Five neutrons in the 0k17/2 shell with an attraction in J = 10 pairs alone: bounds on the lowest I = 5/2 level

Five neutrons occupy one j = 17/2 orbit, a finite basis of 18 states. In MeV,
H = −n₁₀,
where n_J counts the pairs of angular momentum J = 0, 2, …, 16. The lowest level thus has as many J = 10 pairs as its quantum numbers permit. Bound E, the lowest of the eight levels with total spin I = 5/2.

Bounds are rounded outwards (lower ones down, upper ones up), and the certificate's collected terms down. Gaps and percentages come from the printed numbers.

⟨H⟩ depends only on the mean n_J ≥ 0, so minimizing it under any conditions that every state obeys bounds E from below. There are 5·4/2 = 10 pairs, so E ≥ 10·(−1) = −10. Written as a sum over pairs, I² fixes X = 6 n₂ + 20 n₄ + 42 n₆ + 72 n₈ + 110 n₁₀ + 156 n₁₂ + 210 n₁₄ + 272 n₁₆ at I(I + 1) + 5·3·j(j + 1) = 35/4 + 4845/4 = 1220. These sum rules give −9.26, at n₁₀ = 250/27 and n₁₆ = 20/27.

The square of the rank-k multipole operator (k = 2, …, 17) can't be negative. Recoupled into pairs, it is G_k = 5 + 2 Σ R_k(J) n_J ≥ 0, with R_k(J) = −18{17/2 17/2 J; 17/2 17/2 k} (a 6j symbol). With v particles unpaired (the seniority), the quasi-spin Casimir gives n₀ = (5 − v)(15 − v)/36. The levels divide into 1 with v = 3 and 7 with v = 5, so n₀ ≤ 2/3.

Of these 17 inequalities the minimum violates three. Each step imposes the violated one that raises the bound most. Bounds come from the unrounded minima.
1. G₁₃ ≈ 5 − 2 n₀ + 0.9582 n₂ − 0.6115 n₄ + 0.2747 n₆ + 0.2067 n₈ − 0.6965 n₁₀ − 0.2793 n₁₂ − 0.0258 n₁₄ − 0.0005 n₁₆ is −1.45 there. Imposing G₁₃ ≥ 0 gives E ≥ −8.13, at n₂ ≈ 0.690, n₁₀ ≈ 8.13 and n₁₆ ≈ 1.18. In its place, G₅ (which was −2.4) would give −8.48 and G₂ (which was −1.2) would give −8.67.
2. G₅ ≈ 5 − 2 n₀ − 0.983 n₂ + 0.4206 n₄ + 0.8345 n₆ + 0.0042 n₈ − 0.7209 n₁₀ − 0.0181 n₁₂ + 0.707 n₁₄ − 0.9303 n₁₆ is −2.64 there. Imposing G₅ ≥ 0 gives E ≥ −7.81, at n₂ ≈ 0.5010, n₁₀ ≈ 7.807, n₁₄ ≈ 1.646 and n₁₆ ≈ 0.04643.
3. G₂ = 5 + (6460 n₀ + 5749 n₂ + 4195 n₄ + 2050 n₆ − 290 n₈ − 2285 n₁₀ − 3251 n₁₂ − 2360 n₁₄ + 1360 n₁₆)/3230 is −0.814 there. Imposing G₂ ≥ 0 gives E ≥ −7.64, at n₂ ≈ 0.127, n₆ ≈ 0.780, n₁₀ ≈ 7.63, n₁₄ ≈ 0.815 and n₁₆ ≈ 0.647.
Now all 17 hold. For a certificate, subtract the conditions with rounded multipliers, collect terms, and give all 10 pairs the lowest coefficient:
H ≥ H − 0.501 G₁₃ − 0.268 G₅ − 0.216 G₂ − 0.00286 (X − 1220)
≥ −1.4358 + 1.1060 n₀ − 0.6183 n₂ − 0.1442 n₄ − 0.6185 n₆ − 0.2913 n₈ − 0.6197 n₁₀ − 0.0840 n₁₂ − 0.6194 n₁₄ − 0.6194 n₁₆
≥ −1.4358 − 10·0.6197 ≥ −7.64.
Leaving out one group at a time, the linear program falls to −8.67 without the odd-rank G_k and to −7.81 without the even-rank G_k, and can spare seniority.

Trial states in this sector bound E from above. The one of seniority 3, with n_J ≈ 0.67, 0.22, 0.36, 1.38, 1.23, 2.53, 1.01, 1.27, 1.33, gives E ≤ −2.52. One of greatest G₂, with n_J ≈ 0.03, 0.77, 1.58, 1.26, 0.76, 2.01, 0.61, 0.83, 2.15, gives E ≤ −2.01. The best I = 5/2 vector in 317 determinants (60 ms), with n_J ≈ 0.04, 0.45, 0.66, 0.75, 1.21, 3.55, 1.23, 1.12, 0.98, gives E ≤ −3.54. The best vector's excess of 4.10 MeV over −7.64 comes from the certificate's terms (multiplier times value in the unrounded state), led by 0.501·2.55 for G₁₃ (31%), 0.268·2.69 for G₅ (18%), 0.5357·1.23 for n₁₂ (16%), 0.216·2.96 for G₂ (16%) and 0.3284·1.21 for n₈ (10%).

For O of the form a†a†a† (T1) or a†a†a (T2), the three-body terms of O†O + OO† ≥ 0 cancel, which leaves 46 matrix conditions on the n_J, of size ≤ 9. Step 3 violates 19, above all T2 at rank 13/2. That one implies −77 n₀ + 171 n₂ + 33 n₄ + 31 n₆ + 85 n₈ − 32 n₁₀ + 28 n₁₂ − 18 n₁₄ + 27 n₁₆ ≥ 0, where step 3 has −195, and this cut alone gives −6.39. With all 46, a minimum (uncertified) has n_J ≈ 0.00, 0.25, 0.19, 1.09, 0.89, 5.37, 0.27, 0.90, 1.04.
conditions | E ≥ | gap | time
sum rules | −9.26 | 264% | <1 ms
linear program | −7.64 | 189% | 2 ms
+ T1 | −7.64 | 189% | 30 ms
+ T2 | −5.38 | 85% | 70 ms
Gaps to the upper bound are shares of the 2.17 MeV of binding below −1.37, the mean energy of all states. So −5.38 ≤ E ≤ −3.54 MeV, with the lower bound from the T2 row, whose own certificate isn't printed.

Nearby spins have these numbers of levels, two lower bounds and upper bound.
I | levels | linear program | + T1, T2 | E ≤
1/2 | 3 | −7.66 | −5.22 | −3.64
3/2 | 5 | −7.65 | −5.28 | −2.86
5/2 | 8 | −7.64 | −5.38 | −3.54
7/2 | 10 | −7.62 | −5.42 | −3.90
9/2 | 13 | −7.59 | −5.39 | −3.13
11/2 | 14 | −7.56 | −5.37 | −4.16
13/2 | 16 | −7.52 | −5.34 | −3.61
15/2 | 17 | −7.48 | −5.30 | −3.62
The ground state lies at or below −4.16. Run on all 32 possible spins, listed or not, the linear program leaves I ≤ 51/2 for it, the least bound among the rest being −4.01 at I = 53/2. Adding T1 and T2 leaves I ≤ 37/2, the least bound among the rest being −4.12 at I = 39/2.